Driven Jaynes–Cummings model: bounds on ⟨a†a⟩

A doublet (σz = ±1, σ₊ = σ₋† = |↑⟩⟨↓|) couples to an untruncated oscillator a. In units of a's quantum,
H = a†a + 1.5σz + 0.2(aσ₊ + a†σ₋) + (σ₊ + σ₋).
Enclose ⟨a†a⟩ in the lowest of the states that H connects to |0,↓⟩ (no quanta).

Bounds are rounded outwards (lower ones down, upper ones up), and pivots are rounded down. Widths come from the printed numbers.

aσ₊ annihilates |0,↓⟩, and σ₊ and a†σ₋ alternately generate |0,↓⟩, |0,↑⟩, |1,↓⟩, |1,↑⟩, |2,↓⟩, …. In this chain d(n) = ⟨n|H|n⟩ and β(n) = ⟨n−1|H|n⟩², counting sites from 0.
|j,↓⟩: d(2j) = j − 1.5, β(2j) = 0.04j.
|j,↑⟩: d(2j+1) = j + 1.5, β(2j+1) = 1.
Thus d = −1.5, 1.5, −0.5, 2.5, 0.5, 3.5, 1.5, 4.5, … and β = 0, 1, 0.04, 1, 0.08, 1, 0.12, 1, ….

The lowest state is a trial state for H + εa†a, whose lowest level therefore obeys E(ε) ≤ E(0) + ε⟨a†a⟩. So E(0) is needed from above, and E(±ε) from below. The state ψ = (100, −31, 6, −1) has Σψ² = 10998 and Σdψ² = −15000 + 1441.5 − 18 + 2.5 = −13574, and the links subtract 2(3100√1 + 186√0.04 + 6√1) ≥ 6286.4, so ⟨H⟩ ≤ (−13574 − 6286.4)/10998 ≤ −1.8058. Its own value of a†a, (36 + 1)/10998 ≈ 0.00336, is no bound.

For ε = 0.05, d(2j) = 1.05j − 1.5 and d(2j+1) = 1.05j + 1.5. For any weight q > 0, a link can lower the energy by at most qψ(n)² + (β/q)ψ(n−1)², by a completed square. So H ≥ diag R, with R(n) = d(n) − q(n) − β(n+1)/q(n+1) and q(0) = 0. The weights q(2j) = 0.8j and q(2j+1) = 4 give
R(2j) = 1.05j − 1.5 − 0.8j − 0.25 = 0.25j − 1.75,
R(2j+1) = 1.05j + 1.5 − 4 − 0.05 = 1.05j − 2.55.
Beyond site 3, R(n) ≥ R(4) = −1.25 ≥ x = −1.8059, so there the pivots of H − x, eliminated inwards by p(n) = d(n) − x − β(n+1)/p(n+1), are at least q(n). From q(4) = 1.6, rounding down:
p(3): 4.3559 − 0.08/1.6 → 4.3059
p(2): 1.3559 − 1/4.3059 → 1.1236
p(1): 3.3059 − 0.04/1.1236 → 3.2703
p(0): 0.3059 − 1/3.2703 → 0.0001
All are positive, so E(0.05) ≥ −1.8059.

For ε = −0.05, d(2j) = 0.95j − 1.5 and d(2j+1) = 0.95j + 1.5. The same q gives R(2j) = 0.15j − 1.75 and R(2j+1) = 0.95j − 2.55. Beyond site 3, R(n) ≥ R(4) = −1.45 ≥ x = −1.8063, and from q(4) = 1.6:
p(3): 4.2563 − 0.08/1.6 → 4.2063
p(2): 1.2563 − 1/4.2063 → 1.0185
p(1): 3.3063 − 0.04/1.0185 → 3.267
p(0): 0.3063 − 1/3.267 → 0.0002
So E(−0.05) ≥ −1.8063.

Hence ⟨a†a⟩ ≥ (−1.8059 + 1.8058)/0.05 = −0.002 (which is trivial) and ⟨a†a⟩ ≤ (−1.8058 + 1.8063)/0.05 = 0.01. With more digits in the energies, and ⟨a†a⟩ ≈ 0.00314 as the scale:
last site kept | ε | lower | upper | width/⟨a†a⟩
1 | ±0.1 | −0.043 | 0.043 | 27
1 | ±0.01 | −0.43 | 0.43 | 274
1 | ±0.001 | −4.26 | 4.26 | 2713
3 | ±0.1 | 0.00277 | 0.00357 | 0.25
3 | ±0.01 | 0.0022 | 0.0040 | 0.57
3 | ±0.001 | −0.005 | 0.012 | 5.4
6 | ±0.1 | 0.00285 | 0.00350 | 0.21
6 | ±0.01 | 0.003109 | 0.003173 | 0.020
6 | ±0.001 | 0.0031373 | 0.0031445 | 0.0023

The curvature −E″(0) ≈ 0.0063 adds about 0.0063|ε| to the width at small ε, while errors in the energies are divided by |ε|. From the row with last site 6 and ε = ±0.001, 0.0031373 ≤ ⟨a†a⟩ ≤ 0.0031445.